Lowest level of a polyomino of 13 squares with free, repulsive and attractive walls

· · A · ·
· B C · ·
D E F G H
I · J K ·
L · M · ·

In the union of these 13 unit squares, a particle has the energy ∫|∇ψ|² + ∮αψ², so that ∂ψ/∂n + αψ = 0 on the boundary. Here α = −1.5 along the right of IL; α = 5 along the top of D and the top of A; and α = 0 (free, or Neumann) on every other wall. Bound the lowest eigenvalue λ, in the continuum, and decide its sign. Also bound s = ∫ψ² over the wall with α = −1.5, for the normalized ground state.

Bounds are rounded outwards (lower ones down, upper ones up). Gaps and the bounds on s come from the printed numbers.

A constant ψ gives λ ≤ (5×2 − 1.5×2)/13 = 7/13. Along a straight run of squares, the energy per unit probability is at least the lowest level of an interval with the same length and end coefficients.

direction | runs | length | α at the ends | level ≥
along x | A, M | 1 | 0, 0 | 0
along x | BC, JK | 2 | 0, 0 | 0
along x | DEFGH | 5 | 0, 0 | 0
along x | I, L | 1 | −1.5, 0 | −2.631
along y | ACFJM | 5 | 0, 5 | 0.091
along y | BE, GK | 2 | 0, 0 | 0
along y | DIL | 3 | 0, 5 | 0.241
along y | H | 1 | 0, 0 | 0

No square's two runs are cheaper than I's, so slicing gives λ ≥ −2.39.

From above, try a piecewise bilinear ψ with these corner values:

 ·  ·  0  0  ·  ·
 ·  0  0  0  ·  ·
 0  0  0  0  0  0
 3  3  0  0  0  0
 5 15  0  0  0  ·
 7 19  0  0  ·  ·

Summed over A to M, ∫|∇ψ|² = (0 + 0 + 0 + 54 + 36 + 0 + 0 + 0 + 544 + 0 + 0 + 784 + 0)/6 = 709/3 and ∫ψ² = (0 + 0 + 0 + 108 + 36 + 0 + 0 + 0 + 1768 + 0 + 0 + 5152 + 0)/36 = 1766/9. The integral of ψ² is 1150/3 where α = −1.5 and 0 where α = 5. So λ ≤ −1524/883 ≤ −1.725.

Hersch's method gives each shared edge its own number p, and adds p∫ψ² over that edge to the energy on one side and −p∫ψ² on the other, which changes nothing in total. Each square then separates into intervals with these Robin coefficients at their ends (α at walls), and λ is at least the lowest square's level. The table gives each interval's two coefficients and its ground state, with rounded constants and coordinates measured within the square, and adds up the exact levels, each rounded down.

square | x ends: ground state | y ends: ground state | level ≥
A | (0, 0): 1 | (−1.58, 5): sinh(1.50(1−y) + 0.31) | −2.241
B | (0, 1.53): cos(0.994x) | (−1.7, 0): cosh(1.80(1−y)) | 0.988 − 3.227 = −2.239
C | (−1.53, 0): cosh(1.65(1−x)) | (−0.34, 1.58): sin(0.702(1−y) + 0.42) | −2.716 + 0.492 = −2.224
D | (0, 1.81): cos(1.05x) | (−1.87, 5): sinh(1.83(1−y) + 0.38) | 1.095 − 3.332 = −2.237
E | (−1.81, 1.92): sinh(1.81(1−x) + 1.7) | (0, 1.7): cos(1.03y) | −3.266 + 1.055 = −2.211
F | (−1.92, 1.55): cosh(1.93(1−x) + 1.1) | (1.74, 0.34): cos(1.23y − 0.96) | −3.721 + 1.505 = −2.216
G | (−1.55, 1.35): cosh(1.56(1−x) + 1.3) | (0.22, 0): cos(0.453(1−y)) | −2.434 + 0.204 = −2.230
H | (−1.35, 0): cosh(1.49(1−x)) | (0, 0): 1 | −2.231
I | (0, −1.5): cosh(1.62x) | (−0.45, 1.87): sin(0.624(1−y) + 0.32) | −2.631 + 0.389 = −2.242
J | (0, 1.25): cos(0.931x) | (1.35, −1.74): cosh(1.75y + 1.0) | 0.866 − 3.076 = −2.210
K | (−1.25, 0): cosh(1.41(1−x)) | (0, −0.22): cosh(0.487y) | −1.985 − 0.238 = −2.223
L | (0, −1.5): cosh(1.62x) | (0, 0.45): cos(0.624y) | −2.631 + 0.389 = −2.242
M | (0, 0): 1 | (0, −1.35): cosh(1.49y) | −2.231

Hence λ ≥ −2.242, set by I and L. Subdividing tightens this. Each row below uses the optimal p on its grid for the lower bound, and Rayleigh–Ritz with piecewise biquadratic functions for the upper one. The best trial state's kinetic energy is 1.87. Graded parts grow as 1:3:5:… from both ends.

parts per side | numbers p | functions | lower | upper | gap/kinetic energy | time
1 | 14 | 77 | −2.241 | −2.179 | 3.3% | 10 ms
2 equal | 80 | 257 | −2.220 | −2.196 | 1.3% | 10 ms
4 graded | 368 | 929 | −2.2078 | −2.2016 | 0.33% | 30 ms
8 graded | 1568 | 3521 | −2.2042 | −2.2026 | 0.086% | 0.1 s
16 graded | 6464 | 13697 | −2.20314 | −2.20273 | 0.022% | 0.5 s

The attraction pulls λ below zero, which the bilinear trial state is the first to prove.

If α = −1.5 is changed to β, the old ground state shows that the new level is at most −2.20273 + (β + 1.5)s.

β | lower | upper | hence
−2.25 | −4.7949 | −4.7939 | s ≤ 3.46
−1.65 | −2.6322 | −2.6313 | s ≤ 2.87
−1.35 | −1.8156 | −1.8149 | s ≥ 2.58
−0.75 | −0.61925 | −0.61879 | s ≥ 2.11

The best biquadratic trial state has s = 2.72.